Quantum bond vibrations in a C₉H₇⁻ skeleton with one four-membered ring and one six-membered ring

In a Su–Schrieffer–Heeger model without Coulomb terms, 10 π electrons in all, each of spin ½, move on 9 carbon atoms, bonded along 1–2–3–4–5–6–7–8–9–2, 3–6. The one-electron matrix h has −t on each of the 10 bonds, and each t is the coordinate of its own untruncated oscillator, with the potential (t − 1)²/κ and the quantum ω. In units of an unstrained bond's hopping, κ = 1 and ω = 0.1. Enclose the ground energy E, counted from the free oscillators' zero-point energy.

Bounds are rounded outwards (lower ones down, upper ones up), and both terms of a bond's energy are rounded so as to lower it. The tables' gaps come from the printed numbers.

At t = 1, det(x + h) = x(x⁸ − 10x⁶ + 29x⁴ − 27x² + 3). The occupied Hückel levels are −2.402, −1.559, −1.293, −0.358, 0, which give −11.224. A Lewis structure that doubles 2–9, 3–6, 4–5, 7–8, at t = 2, gives E ≤ −4·3 = −12.

At any geometry the electrons' energy is at least −tr|X| + μ, with X = h − μ, and tr|X| ≤ tr(A + XA⁻¹X)/2 for every matrix A > 0. That is quadratic in the t's, so H lies above a set of softened harmonic oscillators. For μ = 0 and a diagonal A, each atom adds −A/2. A bond gains −ct², with c the mean of 1/A on its two atoms, and its ground energy is −c/(1 − κc) + (ω/2)(√(1 − κc) − 1).
A = 2.5, as in McClelland's bound, gives E ≥ −9·1.25 − 10(0.6667 + 0.0113) = −18.03. Better, take A = 1.8 on the one atom with one bond, 2.4 on the five atoms with two bonds and 2.8 on the three atoms with three bonds:
one bond of type 1–3: c = 115/252, 1 − κc = 137/252, energy −0.8395 − 0.0132
three bonds of type 2–2: c = 5/12, 1 − κc = 7/12, energy −0.7143 − 0.0119
four bonds of type 2–3: c = 65/168, 1 − κc = 103/168, energy −0.6311 − 0.0109
two bonds of type 3–3: c = 5/14, 1 − κc = 9/14, energy −0.5556 − 0.01
So E ≥ −(1·1.8 + 5·2.4 + 3·2.8)/2 − 1·0.8527 − 3·0.7262 − 4·0.642 − 2·0.5656 = −17.8305.

From above, relaxing the bonds to t = 1 + κp, with p the bond order, moves the levels to −3.65, −2.47, −2.07, −1.00, 0, at an elastic cost of 3.642. From the unrounded levels, that determinant gives E ≤ −14.755, and mixing in states with one phonon and one electron–hole pair gives E ≤ −14.803 (20 ms). The unrounded levels' HOMO–LUMO gap goes from 0.358 to 1.000. The tables give upper minus lower bound relative to the upper bound's gain over Hückel, here 3.579. The choice A = |X|, with μ at the Fermi level, makes the inequality exact at one geometry. At the relaxed one its diagonal is 1.45, 2.59, 2.11, 2.05, 1.94, 2.34, 2.12, 2.22, 2.09. The first two rows are worked above, and the last bound is a separate certificate with a full matrix A.
A | E ≥ | gap
a number | −18.03 | 90%
by number of bonds | −17.8305 | 85%
|X| with every t ≈ 1.56 | no bound: the oscillators are unstable | undefined
|X| at the relaxed geometry | no bound: the oscillators are unstable | undefined
optimized (0.3 s) | −15.059 | 7.2%

The optimized A leaves frequencies of 0.06, 0.33, 0.46, 0.54, 0.56, 0.63, 0.65, 0.74, 0.78, 0.81 times ω. Against the determinant it loses 0.304, 27% of that in the potential's minimum and 73% in zero-point energy, while the phonon admixture gains 0.048. Uncertified:
bonds | Hückel p | relaxed t | mean t in the lower bound
1–2 | 0.70 | 1.71 | 1.73
2–3 | 0.51 | 1.53 | 1.47
2–9 | 0.45 | 1.40 | 1.42
3–4 | 0.41 | 1.27 | 1.39
3–6 | 0.44 | 1.53 | 1.43
4–5 | 0.73 | 1.90 | 1.73
5–6 | 0.31 | 1.14 | 1.28
6–7 | 0.74 | 1.78 | 1.70
7–8 | 0.53 | 1.48 | 1.53
8–9 | 0.78 | 1.82 | 1.77

one change | range of relaxed t | E ≥, relaxed A | E ≥, optimized A | E ≤ | gap
ω = 0.03 | as above | unstable | −14.906 | −14.770 | 3.8%
ω = 0.3 | as above | unstable | −15.483 | −14.885 | 16%
ω = 0.5 | as above | unstable | −15.870 | −14.955 | 25%
ω = 1 | as above | unstable | −16.733 | −15.093 | 42%
κ = 0.1 | 1.03 to 1.08 | −11.607 | −11.606 | −11.573 | 9.5%
κ = 0.2 | 1.05 to 1.16 | −11.988 | −11.985 | −11.924 | 8.7%
κ = 0.3 | 1.07 to 1.24 | −12.370 | −12.364 | −12.277 | 8.3%
κ = 1.2 | 1.14 to 2.10 | unstable | −15.850 | −15.539 | 7.2%
κ = 1.5 | 1.14 to 2.40 | unstable | −17.047 | −16.651 | 7.3%